Ground-state bootstrap of a chain of quartic oscillators

On the whole of ℝ³, with ħ = 1, H = ½(p_x² + p_y² + p_z²) + V and
  V = 0.25(x⁴ + y⁴ + z⁴) + 0.25(xy + yz).
Bound the ground energy E₀ on both sides.

Bounds, including derived ones, are rounded outwards (lower ones down, upper ones up). Widths and growth factors come from the printed numbers, and keep two significant digits.

Expanded, V = 0.25x⁴ + 0.25y⁴ + 0.25z⁴ + 0.25xy + 0.25yz. The ground state is invariant under (x, y, z) → (−x, −y, −z) and (x, z) → (z, x). The partial derivatives of V are
  V_x = x³ + 0.25y
  V_y = y³ + 0.25x + 0.25z
  V_z = z³ + 0.25y
Stationarity, ⟨[H, O]⟩ = 0, gives
  O = xp_x: ⟨p_x²⟩ = ⟨x⁴⟩ + 0.25⟨xy⟩
  O = yp_y: ⟨p_y²⟩ = ⟨y⁴⟩ + 0.25⟨xy⟩ + 0.25⟨yz⟩
  O = xp_y − yp_x: −⟨x³y⟩ + ⟨xy³⟩ + 0.25⟨x²⟩ + 0.25⟨xz⟩ − 0.25⟨y²⟩ = 0
  O = yp_z − zp_y: −⟨y³z⟩ + ⟨yz³⟩ − 0.25⟨xz⟩ + 0.25⟨y²⟩ − 0.25⟨z²⟩ = 0
So E₀ = ⟨ε⟩, with ε = 0.75x⁴ + 0.75y⁴ + 0.75z⁴ + 0.5xy + 0.5yz.

Every state has ⟨O†O⟩ ≥ 0, and the ground state also has ⟨O†[H, O]⟩ ≥ 0, as O cannot lower its energy. For O = ∂_x + W, with a polynomial W, these are ⟨P⟩ ≥ 0 and ⟨N⟩ ≥ 0, where
  P = xV_x + W² − W_x, N = ½V_xx − 2WV_x + 0.5|∇W|², and likewise in the other variables.

From below:
  O = ∂_x + 0.8x + 0.16y − 0.02z: P₁ = x⁴ + 0.64x² + 0.506xy − 0.032xz + 0.0256y² − 0.0064yz + 0.0004z² − 0.8
  O = ∂_y + 0.16x + 0.8y + 0.16z: P₂ = y⁴ + 0.0256x² + 0.506xy + 0.0512xz + 0.64y² + 0.506yz + 0.0256z² − 0.8
  O = ∂_z − 0.02x + 0.16y + 0.8z: P₃ = z⁴ + 0.0004x² − 0.0064xy − 0.032xz + 0.0256y² + 0.506yz + 0.64z² − 0.8
  ε − 0.5P₁ − 0.5P₂ − 0.5P₃ = 0.25x⁴ + 0.25y⁴ + 0.25z⁴ − 0.333x² − 0.0028xy + 0.0064xz − 0.3456y² − 0.0028yz − 0.333z² + 1.2
This equals 0.84 + vᵀGv, where the positive pivots of G's Gaussian elimination show that it is a sum of squares:
  v = (z², yz, y², xz, xy, x², 1), G = [0.25, 0, −0.002, 0, 0.001, −0.002, −0.1665; 0, 0.004, 0, −0.001, 0.0022, 0.001, −0.0014; −0.002, 0, 0.25, −0.0022, 0, −0.002, −0.1728; 0, −0.001, −0.0022, 0.004, −0.001, 0, 0.0032; 0.001, 0.0022, 0, −0.001, 0.004, 0, −0.0014; −0.002, 0.001, −0.002, 0, 0, 0.25, −0.1665; −0.1665, −0.0014, −0.1728, 0.0032, −0.0014, −0.1665, 0.36], pivots ≈ 0.25, 0.0040, 0.25, 0.0037, 0.0027, 0.25, 0.013
Hence E₀ ≥ 0.84.

From above:
  O = ∂_x + 1.7x: N₄ = −3.4x⁴ + 1.5x² − 0.85xy + 1.445
  O = ∂_y + 1.7y: N₅ = −3.4y⁴ − 0.85xy + 1.5y² − 0.85yz + 1.445
  O = ∂_z + 1.7z: N₆ = −3.4z⁴ − 0.85yz + 1.5z² + 1.445
  −ε − 0.3N₄ − 0.3N₅ − 0.3N₆ = 0.27x⁴ + 0.27y⁴ + 0.27z⁴ − 0.45x² + 0.01xy − 0.45y² + 0.01yz − 0.45z² − 1.3005
This equals −1.9 + vᵀGv:
  v = (z², yz, y², xy, x², 1), G = [0.27, 0, −0.004, 0, 0, −0.225; 0, 0.008, 0, 0, 0, 0.005; −0.004, 0, 0.27, 0, −0.004, −0.225; 0, 0, 0, 0.008, 0, 0.005; 0, 0, −0.004, 0, 0.27, −0.225; −0.225, 0.005, −0.225, 0.005, −0.225, 0.5995], pivots ≈ 0.27, 0.0080, 0.27, 0.0080, 0.27, 0.019
Hence E₀ ≤ 1.9.

Give weight 1 to x, y and z and weight 2 to each momentum. Both conditions, for all O up to a total weight, and stationarity, for products of two such O, form a semidefinite program in the moments. Its least and greatest ⟨H⟩ bound E₀, and its duals are checked exactly. The width between the bounds is relative to the zero-point energy, E₀ − min V ≈ 1.34.

constraints | free moments | lower | upper | width | seconds
⟨V⟩ with position moments only | 13 | −0.0884 | none | — | 0.03
weight 2, without ⟨O†[H, O]⟩ ≥ 0 | 12 | 0.85 | none | — | 0.04
weight 2 (13 operators) | 12 | 0.85 | 1.86 | 0.75 | 0.06
weight 3 (32 operators) | 32 | 1.2461 | 1.298 | 0.039 | 0.2
weight 4 (71 operators) | 65 | 1.250255 | 1.25113 | 6.5×10⁻⁴ | 1
weight 5 (140 operators) | 129 | 1.25027592 | 1.2502774 | 1.1×10⁻⁶ | 7
weight 6 (259 operators) | 225 | 1.25027596 | 1.25027598 | 1.5×10⁻⁸ | 97

Trial states give E₀ ≤ 1.263 (Hartree product) and E₀ ≤ 1.25027597 (24 oscillator states a variable). The bootstrap's upper bound passes the first at weight 4.

With constraints left out at weight 4, each bound's distance from the opposite end of the best interval, [1.25027596, 1.25027597], grows by the factor in brackets:

restriction | lower | upper
no product of two momenta | 1.25010 (×8.4) | 1.25120 (×1.1)
no O above weight 2 mixes variables | 1.25016 (×5.5) | 1.2518 (×1.8)
⟨O†[H, O]⟩ ≥ 0 only to weight 3, stationarity kept | 1.2461 (×200) | 1.298 (×56)
⟨O†O⟩ only to weight 3 | 1.2464 (×180) | 1.268 (×21)
no O of weight 4 acts on x or z | 1.2475 (×130) | 1.282 (×37)

The same constraints bound other means. The further columns are uncertified.

mean of | certified at weight 4 | a loose optimum at weight 2, without ⟨O†[H, O]⟩ ≥ 0 | Hartree product state
x² | [0.4604, 0.4620] | 0.66 | 0.46
y² | [0.4660, 0.4676] | 0.68 | 0.46
xy | [−0.04962, −0.04879] | −0.14 | 0 within 10⁻⁴
xz | [0.00728, 0.00815] | 0.041 | 0 within 10⁻⁴
x⁴ | [0.57339, 0.57388] | 0.43 | 0.56
p_x² | [0.56113, 0.56152] | 0.40 | 0.56

The covariance of x and y is in [−0.04962, −0.04879], so they are anticorrelated. O = −0.79x + y − 0.79z + 0.04x³ − 0.01x²y − 0.01yz² + 0.04z³ has zero mean, ⟨O[H, O]⟩ ≤ 1.0348 and ⟨O²⟩ ≥ 1.1139, so E₁ − E₀ ≤ 0.929 (diagonalization gives 0.920). The variance of y is at least 0.466, so the dipole sum rule makes its polarizability at least 4 × 0.466² ≥ 0.868.